Is the CCSD density matrix that of any state? Pentazole (N₅H) with N1–H at 1.7 Å, (8e, 8o)

The model geometry is planar C2v, with these bond lengths in Å: N1–N2, N1–N5 1.32; N2–N3, N4–N5 1.27; N3–N4 1.32; N1–H 1.01. Angle: N5–N1–N2 110°. From there N1–H is set to 1.7 Å, the pieces moving rigidly. H is the Coulomb Hamiltonian of 8 electrons in the 8 natural orbitals of a ¹A₁ CASSCF/6-31G solution, with 14 inner orbitals (7 a₁, 1 b₁, 6 b₂) kept full. This finite model is defined by its integrals in double precision, and its lower bounds say nothing about the continuum.

Orbitals (C2v labels; main atomic weights):
1 (a₁): σ(N3–N4); N3/N4 2p 89%
2 (b₁): π(N3–N4); N3/N4 2p 85%, N2/N5 2p 9%
3 (a₂): π(N2–N3, N4–N5); N2/N5 2p 74%, N3/N4 2p 26%
4 (a₁): σ(N1–H); N1 2p 47%, H 1s 35%
5 (a₁): σ*(N1–H); H 1s 63%, N1 2p 24%
6 (b₁): π*(N–N); N2/N5 2p 62%, N1 2p 22%
7 (a₂): π*(N–N); N3/N4 2p 73%, N2/N5 2p 26%
8 (b₂): σ*(N3–N4); N3/N4 2p 70%, N3/N4 2s 25%

The determinant Φ with occupations |22220000⟩ lies at −272.3509 hartree. E is H's lowest singlet eigenvalue, in millihartree (mEh) from there, and −E will be called the correlation energy. Which positivity conditions do the CCSD moments break, and does that take the CCSD energy below E?

Energy bounds are rounded outwards (lower ones down, upper ones up), and the Hartree–Fock, MP2, CCSD and CCSD(T) energies towards E. The bounds' gaps, and the percentages that follow, come from the printed numbers.

⟨H⟩ is linear in the one- and two-electron density matrices (the moments), so its minimum under conditions that every state obeys is a lower bound, here certified in interval arithmetic. The minimizing moments are called the optimum. With annihilators a, occupations n = a†a and their total N, ⟨B†B⟩ ≥ 0 for any linear combination B of monomials aa (D), a†a† (Q) or a†a (G). For aaa (T1) or a†aa (T2), the three-electron terms cancel in ⟨B†B + BB†⟩ ≥ 0. The moments are spin-invariant, and obey the sum rules ⟨X(N − 8)⟩ = ⟨XS_z⟩ = 0 for X = 1 or a†a.

Full CI (468 ¹A₁ functions) gives a state Ψ with the leading weights |22220000⟩ 0.855, |22202000⟩ 0.050, |22020200⟩ 0.026, |21120110⟩ 0.025, |20220020⟩ 0.012, |11220011⟩ 0.0097. Ψ proves E ≤ −151.679 and is numerically exact, so a lower bound's gap to that is its own slack. MP2, CCSD (iterated from the CISD amplitudes) and CCSD(T) are floating-point values for the same H, on the restricted Hartree–Fock solution that Φ relaxes to. Its HOMO–LUMO gap is 0.53 hartree. In mEh from Φ, it lies at −1.971, MP2 at −100.784, CCSD at −150.736 and CCSD(T) at −151.400.

The CCSD moments are symmetrized matrix elements between its left (Λ) and right states. They obey the sum rules and give its energy, but since the two states differ, squares need not be positive. Like the optima, they are uncertified. In this selection, n with no arrow counts both spins, and S is an orbital's spin.
rounded mean of | Ψ | CCSD | DQG+T1+T2 | DQG
n₁ | 1.973 | 1.974 | 1.973 | 1.967
n₂ | 1.929 | 1.929 | 1.928 | 1.919
n₃ | 1.905 | 1.906 | 1.904 | 1.893
n₄ | 1.887 | 1.888 | 1.887 | 1.881
n₅ | 0.112 | 0.112 | 0.113 | 0.120
n₆ | 0.091 | 0.090 | 0.092 | 0.106
n₇ | 0.076 | 0.075 | 0.077 | 0.083
n₈ | 0.027 | 0.026 | 0.028 | 0.033
a†₅↑a†₅↓a₄↓a₄↑ | −0.229 | −0.229 | −0.229 | −0.229
a†₆↑a†₆↓a₃↓a₃↑ | −0.165 | −0.165 | −0.166 | −0.168
a†₇↑a†₇↓a₂↓a₂↑ | −0.116 | −0.118 | −0.116 | −0.111
S₆·S₇ | −0.014 | −0.014 | −0.015 | −0.008
S₂·S₆ | −0.014 | −0.014 | −0.014 | −0.021

An eigenvalue is the least value of a condition's mean square over B with coefficients of norm 1. For the CCSD moments:
condition | eigenvalue | its operator B
D | −0.00035 | 0.74 a₆↓a₆↑ − 0.64 a₇↓a₇↑ − 0.17 a₅↓a₅↑ + …
Q | −0.00035 | 0.93 a†₂↑a†₂↓ − 0.34 a†₃↑a†₃↓ + 0.10 a†₇↑a†₇↓ + …
G | −0.00038 | 0.54 a†₂↑a₆↑ + 0.54 a†₂↓a₆↓ + 0.44 a†₄↑a₅↑ + 0.44 a†₄↓a₅↓ + …
T1 | above −10⁻⁵ | –
T2 | −0.00082 | 0.57 n₅↑a₄↑ + 0.53 n₅↓a₄↑ − 0.39 n₄↓a₄↑ − 0.34 a†₄↓a₅↓a₅↑ + 0.15 a†₄↓a₅↓a₄↑ + …

CCSD violates D, for example on orbitals 3 [π(N2–N3, N4–N5)] and 6, 7 [π*(N–N)]. Take B₁ = a₃↓a₃↑, B₂ = a₆↓a₆↑ and B₃ = a₇↓a₇↑.
rounded mean of | Ψ | CCSD
B₁†B₁ = n₃↑n₃↓ | 0.93864 | 0.93878
B₂†B₂ = n₆↑n₆↓ | 0.03091 | 0.03000
B₃†B₃ = n₇↑n₇↓ | 0.01888 | 0.01815
B₁†B₂ = a†₃↑a†₃↓a₆↓a₆↑ | −0.16506 | −0.16511
B₁†B₃ = a†₃↑a†₃↓a₇↓a₇↑ | −0.06165 | −0.05813
B₂†B₃ = a†₆↑a†₆↓a₇↓a₇↑ | 0.01487 | 0.01440
For B = 2B₁ + 12B₂ − 3B₃, the last column gives ⟨B†B⟩ = 4×0.93878 + 144×0.03000 + 9×0.01815 − 48×0.16511 + 12×0.05813 − 72×0.01440 = −0.02605, against 0.12180 in Ψ.

CCSD violates Q, for example on orbitals 2 [π(N3–N4)], 3 [π(N2–N3, N4–N5)] and 7 [π*(N–N)]. Take B₁ = a†₇↑a†₇↓, B₂ = a†₃↑a†₃↓ and B₃ = a†₂↑a†₂↓.
rounded mean of | Ψ | CCSD
B₁†B₁ = (1−n₇↑)(1−n₇↓) = 1 − n₇↑ − n₇↓ + n₇↑n₇↓ | 0.94307 | 0.94300
B₂†B₂ = (1−n₃↑)(1−n₃↓) = 1 − n₃↑ − n₃↓ + n₃↑n₃↓ | 0.03348 | 0.03235
B₃†B₃ = (1−n₂↑)(1−n₂↓) = 1 − n₂↑ − n₂↓ + n₂↑n₂↓ | 0.01632 | 0.01580
B₁†B₂ = a₇↓a₇↑a†₃↑a†₃↓ = a†₃↑a†₃↓a₇↓a₇↑ | −0.06165 | −0.05813
B₁†B₃ = a₇↓a₇↑a†₂↑a†₂↓ = a†₂↑a†₂↓a₇↓a₇↑ | −0.11649 | −0.11827
B₂†B₃ = a₃↓a₃↑a†₂↑a†₂↓ = a†₂↑a†₂↓a₃↓a₃↑ | 0.01359 | 0.01314
For B = B₁ − 2B₂ + 9B₃, the last column gives ⟨B†B⟩ = 0.94300 + 4×0.03235 + 81×0.01580 + 4×0.05813 − 18×0.11827 − 36×0.01314 = −0.01718, against 0.05945 in Ψ.

CCSD violates G, for example on orbitals 2 [π(N3–N4)], 3 [π(N2–N3, N4–N5)] and 6, 7 [π*(N–N)]. Take B₁ = a†₆↑a₂↓, B₂ = a†₇↑a₃↓ and B₃ = a†₃↑a₇↓.
rounded mean of | Ψ | CCSD
B₁†B₁ = n₂↓(1−n₆↑) = n₂↓ − n₂↓n₆↑ | 0.92430 | 0.92340
B₂†B₂ = n₃↓(1−n₇↑) = n₃↓ − n₃↓n₇↑ | 0.92253 | 0.92170
B₃†B₃ = (1−n₃↑)n₇↓ = n₇↓ − n₃↑n₇↓ | 0.00785 | 0.00606
B₁†B₂ = a†₂↓a₆↑a†₇↑a₃↓ = −a†₂↓a†₇↑a₆↑a₃↓ | 0.00491 | 0.00471
B₁†B₃ = a†₂↓a₆↑a†₃↑a₇↓ = a†₂↓a†₃↑a₇↓a₆↑ | 0.04832 | 0.04812
B₂†B₃ = a†₃↓a₇↑a†₃↑a₇↓ = −a†₃↑a†₃↓a₇↓a₇↑ | 0.06165 | 0.05813
For B = 3B₁ + 4B₂ − 59B₃, the last column gives ⟨B†B⟩ = 9×0.92340 + 16×0.92170 + 3481×0.00606 + 24×0.00471 − 354×0.04812 − 472×0.05813 = −0.20614, against 4.31879 in Ψ.

The lower bounds L are:
conditions | L | gap over −E | seconds
DQ | −1464.903 | 866% | 0.1
DQG | −167.760 | 11% | 0.2
DQG+T1 | −155.356 | 2.4% | 0.3
DQG+T1+T2 | −152.330 | 0.43% | 2.2
Each comes with an identity ⟨H⟩ − L = a sum of squares, which holds for any moments that obey the sum rules. Split by condition, the certificates found give, in mEh:
certificate | moments | D | Q | G | T1 | T2 | rounding | ⟨H⟩ − L
DQ | Ψ | 658.464 | 654.759 | – | – | – | 0.001 | 1313.224
DQ | CCSD | 659.005 | 655.162 | – | – | – | 0.000 | 1314.167
DQG | Ψ | 2.904 | 1.593 | 11.583 | – | – | 0.001 | 16.081
DQG | CCSD | 2.926 | 1.621 | 12.477 | – | – | 0.000 | 17.024
DQG+T1 | Ψ | 0.183 | 0.113 | 1.966 | 1.413 | – | 0.002 | 3.677
DQG+T1 | CCSD | 0.072 | 0.092 | 2.875 | 1.579 | – | 0.002 | 4.620
DQG+T1+T2 | Ψ | 0.027 | 0.026 | 0.252 | 0.006 | 0.339 | 0.001 | 0.651
DQG+T1+T2 | CCSD | 0.034 | 0.017 | 0.554 | 0.003 | 0.985 | 0.001 | 1.594

CCSD is at least 0.943 mEh above E (about 0.62% of −E), although no state has its moments. CCSD(T) is at least 0.279 mEh above E (about 0.18% of −E). MP2 is at least 50.895 mEh above E (about 34% of −E).